Error bounds on the dipole moment μ_z of BeF

BeF has a bond of 1.37 Å, with z pointing from Be to F. Ĥ is the Coulomb Hamiltonian of 9 electrons (4 more are frozen) in 8 orbitals: 3σ² 4σ² 1π⁴ 5σ¹ of Hartree–Fock (ROHF) in cc-pVTZ, and the 3 virtual combinations closest to the ANO-RCC-MB space. Its rounded integrals define a finite-basis problem, not the continuum one. Energies are in mEh, with totals counted from E(ROHF) = −114.159 Eh. The spin-averaged Fock levels are 3σ −1552 (87% on F), 4σ −688 (97% on F), 1π −629 (95% on F), 5σ −136 (100% on Be), 2π 158 (95% on Be) and 6σ 413 (84% on Be). Percentages are uncertified weights of orbitals on atoms and, below, of vectors in excitations i → a of the ROHF determinant (only the largest are listed).

ψ is the lowest of 616 ²A₁ states (in C₂v), and A is the dipole moment μ_z, Σqz over all charges q, about the centre of nuclear charge (in D). Operators are projected on these states. Atomic orbitals are the valence ANO-RCC-MB functions, projected on the active orbitals and Löwdin-orthogonalized. Enclose ⟨A⟩ in ψ from the means E, a and standard deviations σ, Δ of Ĥ, A in trial states φ: configuration interaction truncated by excitation rank. A sharp floor under the second level may be used. Bounds are rounded outwards. Widths are taken from the printed bounds; other table entries, intermediate steps and diagnostics use unrounded values.

As an exception, ratios quoted in the text come from the printed numbers. Bounds on sin θ are rounded up, and the worst-case cos θ down.

The one-electron matrix of A has the rounded eigenvalues −3.58, −1.93 (×2), −0.81, 1.46, 4.73 (×2), 8.66, and the frozen electrons add 5.06. Filling the unrounded ones from either end with 5 up spins and 4 down spins gives A₋ = −10 ≤ A ≤ A₊ = 43.5. Shell by shell, ROHF gives 5.060 (frozen electrons) − 2×1.676 (3σ) − 2×1.989 (4σ) − 4×1.731 (1π) + 7.910 (5σ) ≈ −1.3. The determinant's Δ² = 2.32² (5σ → 6σ) + 4×1.12² (1π → 2π) + 2×1.18² (4σ → 6σ) + 0.423² (4σ → 5σ) + … ≈ 3.67², and its σ² = 188² is 28% 3σ 1π → 2π 6σ, 26% 1π² → 2π² and 14% 4σ 1π → 2π 6σ. The second ²A₁ level (68% 4σ → 5σ), rounded down, is β = 351. A verified Cholesky factorization of Ĥ − β plus a rank-one term proves that only ψ lies below it (this step needs the whole matrix, and is not timed below).

Write ψ = φ cos θ + χ sin θ, with χ ⊥ φ. Any admixture of levels above β adds to the spread of φ's energy, so (Temple, Eckart) tan θ ≤ σ/(β − E), which for CIS is 188.1/(351 + 0.4): at worst, sin θ = 0.4720 and cos θ = 0.8815. If B ⪰ 0 has mean b in φ, Cauchy–Schwarz gives ⟨B⟩ ≥ ⟨ψ|B|φ⟩²/b ≥ (b cos θ − Δ sin θ)²/b for a positive bracket (Weinhold). Here a = −1.27 and Δ = 3.679. For B = A + 10 the bracket is 8.73×0.8815 − 3.679×0.4720 = 5.96, so ⟨A⟩ ≥ −10 + 5.96²/8.73 ≈ −6.0. For B = 43.5 − A the bracket is 44.77×0.8815 − 3.679×0.4720 = 37.73, so ⟨A⟩ ≤ 43.5 − 37.73²/44.77 ≈ 12.

The same steps for each trial state, with the milliseconds taken to find it, give:
φ | dimension | ms | E | σ | a | Δ | sin θ ≤ | lower | upper
ROHF | 1 | <0.1 | 0.0 | 188 | −1.29 | 3.67 | 0.472 | −6.0 | 11.7
CIS | 12 | 0.3 | −0.4 | 188 | −1.27 | 3.68 | 0.472 | −6.0 | 11.7
CISD | 79 | 0.8 | −19.6 | 68.0 | −0.95 | 3.67 | 0.181 | −2.6 | 1.8
CISDT | 258 | 5 | −20.9 | 9.87 | −0.98 | 3.63 | 0.0266 | −1.18 | −0.75
CISDTQ | 478 | 15 | −20.9 | 6.18 | −0.98 | 3.63 | 0.0167 | −1.10 | −0.84
CISDTQ5 | 588 | 25 | −20.9 | 1.15 | −0.975 | 3.63 | 0.00309 | −0.998 | −0.952
CISDTQ56 | 614 | 28 | −20.9 | 0.0243 | −0.97482 | 3.63 | 6.54×10⁻⁵ | −0.97529 | −0.97434

The ROHF value, −1.285908, is first excluded by CISDT, and CISDTQ56 proves that correlation in this space raises ⟨A⟩ by 0.31061 to 0.31157 D. ⟨A⟩ is negative, as CISDT is the first to prove, so that the F end is the negative one. The width at CISDTQ56 is 0.31% of 0.311, the distance from ROHF's −1.286 to the uncertified true −0.975.

Diagonalization (uncertified) gives E₀ = −20.95 and ⟨A⟩ = −0.974815, and locates the slack. For some of the trial states, the table compares the bound on sin θ that an exact E₀ would allow with the true value, and then shows what the error χ is made of and how much it changes ⟨A⟩:
φ | E − E₀ | Eckart's √((E − E₀)/(β − E₀)) | true sin θ | χ | unsigned cosine of χ and (A − a)φ | linear term, sin 2θ ⟨χ, Aφ⟩ | ⟨A⟩ − a
CIS | 21 | 0.24 | 0.13 | 79% doubles | 0.24 | 0.23 | 0.30
CISD | 1.4 | 0.062 | 0.025 | 82% triples | 0.16 | −0.029 | −0.023
CISDT | 0.022 | 0.0077 | 0.0024 | 76% quadruples | 0.064 | 0.0011 | 0.0012
CISDTQ | 0.0062 | 0.0041 | 0.0011 | 90% 5-fold excitations | 0.027 | 0.00021 | 0.00023
CISDTQ5 | 0.00016 | 0.00066 | 0.00014 | 95% 6-fold excitations | 0.00099 | 1.0×10⁻⁶ | 1.5×10⁻⁶

At CISD, the bound on sin θ is 7.2 times the truth: it allows for an error only 372 above E₀, while the root-mean-square excitation is 2760. For CISD, (A − a)φ is 94% singles and χ mainly triples, and taking the two as parallel overstates the linear term 6.2-fold.

With CISDTQ56's sin θ ≤ 6.54×10⁻⁵, other observables are bounded too:
observable | range | ROHF | a | Δ | lower | upper
Be–F spin correlation, the scalar product of the valence spins on the two atoms | [−4.5, 0] | −0.3485 | −0.43338 | 0.616 | −0.43347 | −0.43330
local spin of F, S² of the electrons in its valence atomic orbitals | [0, 6] | 0.3505 | 0.42097 | 0.514 | 0.42090 | 0.42104

Varying Be–F, with new orbitals, CISDTQ56 gives:
Be–F | β − E | σ | sin θ ≤ | range | a | Δ | lower | upper
1.20 Å | 421 | 0.0122 | 2.89×10⁻⁵ | [−9.4, 38.9] | −0.27209 | 3.50 | −0.27230 | −0.27189
1.37 Å | 372 | 0.0243 | 6.54×10⁻⁵ | [−10, 43.5] | −0.97482 | 3.63 | −0.97529 | −0.97434
1.60 Å | 295 | 0.0295 | 9.99×10⁻⁵ | [−11, 49.6] | −1.9793 | 3.86 | −1.9801 | −1.9784
1.80 Å | 230 | 0.0232 | 0.000101 | [−12, 54.9] | −2.8549 | 4.10 | −2.8558 | −2.8540
2.20 Å | 125 | 0.00748 | 6.01×10⁻⁵ | [−13.9, 65.6] | −4.4233 | 4.78 | −4.4239 | −4.4226

So ⟨A⟩ falls at each step from 1.20 Å to 2.20 Å.